13 electrons in a two-dimensional parabolic dot

N = 13 electrons have H = Σ½(pᵢ² + rᵢ²) + ΣV(rᵢⱼ) on ℝ², in oscillator units, with V = 4/r for each of 78 pair distances r. The ratio of the oscillator length to the effective Bohr radius is thus 4. E is the ground-state energy.

Bounds are rounded outwards (lower ones down, upper ones up), and the constants in the Onsager bound in the safe direction. Gaps come from the printed numbers.

Filling shells gives 2 × 1 + 4 × 2 + 6 × 3 + 1 × 4 = 32 for V = 0, of which 31 is internal. Keeping fractions x of the internal kinetic energy and y of the trap leaves 31√(xy).

Tangent: convexity in r² gives 1/r ≥ 3/(2 × 3.9) − r²/(2 × 3.9³). Over 78 pairs that uses 13 × 4/3.9³ = 0.87662 of the trap, so E ≥ 1 + 31√0.12338 + 468/3.9, at least 131.88.

Pairs: give them 0.9 of the kinetic energy and 0.99 of the trap, as 1.8p²/13 + 0.99r²/26 + 4/r each. Its levels are certified to be at least 1.7273 if even and 1.7375 if odd, and the Young diagram [2⁶,1] allows the most even pairs, (78 − 30)/2 = 24. So E ≥ 1 + 31√(0.1 × 0.01) + 24 × 1.7273 + 54 × 1.7375 ≥ 137.26. Giving them everything, as Hall and Post do, yields 137.34, which is better.

Onsager: centre a countercharge 13 on the centre of mass, ρ = 0, with surface density ∝ √(5.15² − ρ²). In the plane its potential is at least 9.75π(1 − ρ²/53.045)/5.15, and its self-energy is 50.7π/5.15. Spreading each electron on a sphere of radius 5.15/√39 costs at most √39/5.15. As field energy is positive, ΣV + 0.8970008 × ½Σρᵢ² ≥ 4 × (46.39186 − 15.76408) up to rounding, so E ≥ 1 + 31√0.1029992 + 122.51112, at least 133.46.

From above, average the C(8, 1) determinants of least quanta at internal frequency Ω. By relative quanta q, with 1/r in units of √(πΩ/2):
q | pairs | ⟨1/r⟩ | product
0 | 377/32 | 1 | 11.781
1 | 1137/32 | 1/2 | 17.766
2 | 153/16 | 1/2 | 4.781
3 | 273/16 | 3/8 | 6.398
4 | 85/32 | 3/8 | 0.996
5 | 45/32 | 5/16 | 0.439
The sum is 42.161, so the energy is 1 + 15.5(Ω + 1/Ω) + 211.364√Ω, and Ω = 0.26 gives E ≤ 172.43.

Relative to the shift 172.43 − 32, the gaps are 29% for the tangent, 25% for pairs and 28% for Onsager, so 137.34 ≤ E ≤ 172.43.

For other N:
N | free | tangent point | tangent bound | radius | Onsager | Ω | upper
6 | 10 | 3.05 | 34.04 | 4.15 | 29.63 | 0.3 | 44.13
12 | 28 | 3.8 | 114.76 | 5.05 | 114.64 | 0.27 | 149.77
14 | 36 | 4 | 149.87 | 5.3 | 153.45 | 0.26 | 196.21
26 | 90 | 4.85 | 429.52 | 6.4 | 477.51 | 0.23 | 568.62